O(3) quantum rotors on the four-dimensional hypercubic lattice

Each site of the infinite four-dimensional hypercubic lattice has a unit vector n with 3 components, whose squared angular momentum L² has levels l(l + 1). A site has 8 neighbours.
H = ½ Σ L_i² − ½ Σ_⟨ij⟩ n_i·n_j.
Bound the ground-state energy per site, e.

Bounds are rounded outwards (lower ones down, upper ones up). Gaps come from the printed bounds.

Write the coupling as −2n·γn, where the matrix γ has 1/8 on bonds. Then −1 ≤ γ ≤ 1, and dropping L² gives e ≥ −2. Next give each bond the share |γ_ij| of its ends' kinetic energy. Its ground state is rotation invariant, and there it is |γ_ij| times the pendulum L² − 4 cos θ, with cos θ = n_i·n_j, which is tridiagonal on the zonal harmonics C_l, since cos θ C_l = ((l + 1)C_(l+1) + l C_(l−1))/(2l + 1). Its off-diagonal entries are negative, so putting any positive numbers in place of the C_l bounds it by the least ratio of a row's value to its C_l. Successive ratios C_l/C_(l−1) = 0.427, 0.218, 0.151, 1, 1, … give at least −1.708. The shares add up to ½ per site, so e ≥ −0.854.

Completing a square gives L_i² ≥ div F_i − F_i² for any tangent field F_i. For a matrix B = b(γ), let F_i be the part of (Bn)_i tangent to the sphere, and s = n_i·(Bn)_i. Then L_i² ≥ 2(B_ii − s) + s² − (Bn)_i², and s² − 2s ≥ −1. What is left of H is a quadratic form in unit vectors, which its extreme eigenvalue bounds, so
e ≥ tr b − 1/2 − ½ max(b² + 4γ),
with the trace taken per site and the maximum over −1 ≤ γ ≤ 1. Closed walks give tr γ² = 8/8² = 1/8, tr γ⁴ = 168/8⁴ and tr γ⁶ = 5120/8⁶, while tr γ = tr γ³ = tr γ⁵ = 0.
b = 1.74 − 1.15γ has tr b = 1.74 and b² + 4γ = 3.0276 − 0.002γ + 1.3225γ² ≤ 4.353, so e ≥ −0.937.
b = 2 − 1.12γ − 0.7γ² has tr b = 1.9125 and b² + 4γ = 4 − 0.48γ − 1.5456γ² + 1.568γ³ + 0.49γ⁴ ≤ 4.033, so e ≥ −0.604.
b = 2.003 − 0.998γ − 0.531γ² − 0.36γ³ has tr b ≈ 1.93663 and b² + 4γ = 4.012009 + 0.002012γ − 1.131182γ² − 0.382284γ³ + 1.000521γ⁴ + 0.38232γ⁵ + 0.1296γ⁶ ≤ 4.013, so e ≥ −0.570.
The spherical model's b = √(4 − 4γ) has tr b ≥ 1.9638 by Gauss quadrature, so e ≥ −0.537, which is the spin-wave energy less 1/2.

From above, independent rotors with |ψ|² = exp(κ cos θ) have ⟨cos θ⟩ = m(κ) = coth κ − 1/κ and energy ¼κm − 2m². At κ = 3.3, m = 0.6997 and e ≤ −0.401. The bound from a Jastrow state, |ψ|² = exp(−0.68 × potential energy), is only −0.105.

The table collects the lower bounds, by the degree of b. Gaps to −0.401 are relative to the best trial state's |e|, 0.401.
method | e ≥ | gap | seconds
single bonds | −0.854 | 113% | –
degree 1 | −0.937 | 134% | 0.006
degree 2 | −0.604 | 51% | 0.009
degree 3 | −0.570 | 42% | 0.01
degree 5 | −0.543 | 35% | 0.01
degree 8 | −0.538 | 34% | 0.06
square root | −0.537 | 34% | 0.08
So −0.537 ≤ e ≤ −0.401. Second-order perturbation theory gives −(4 × 1/4)/6 ≈ −0.167, above a trial state. Spin waves give −2 + 1.964 ≈ −0.04, above a trial state.
The structure factor S(k) averages to n² = 1 over the zone. For k ≠ 0, reflection positivity caps each component's susceptibility at 1/ε, with ε = 4(1 − γ(k)), and its double commutator with H is 2/3. So S(k) ≤ ½√(6/ε), whose average is at most ½√6 × 0.535. The rest, at least 0.34, must sit at k = 0, which proves long-range order.

With the coupling scaled, and the better lower bound's gap relative to the size of the upper bound:
factor | e ≥ (bonds) | e ≥ (square root) | e ≤ | state | gap
1/8 | −0.02056 | −0.00394 | −0.00256 | Jastrow | 54%
1/4 | −0.0791 | −0.0163 | −0.0098 | Jastrow | 66%
1/2 | −0.279 | −0.112 | −0.034 | Jastrow | 229%
2 | −2.262 | −1.723 | −1.560 | product | 10%
4 | −5.436 | −4.573 | −4.383 | product | 4.3%
16 | −26.620 | −24.645 | −24.375 | product | 1.1%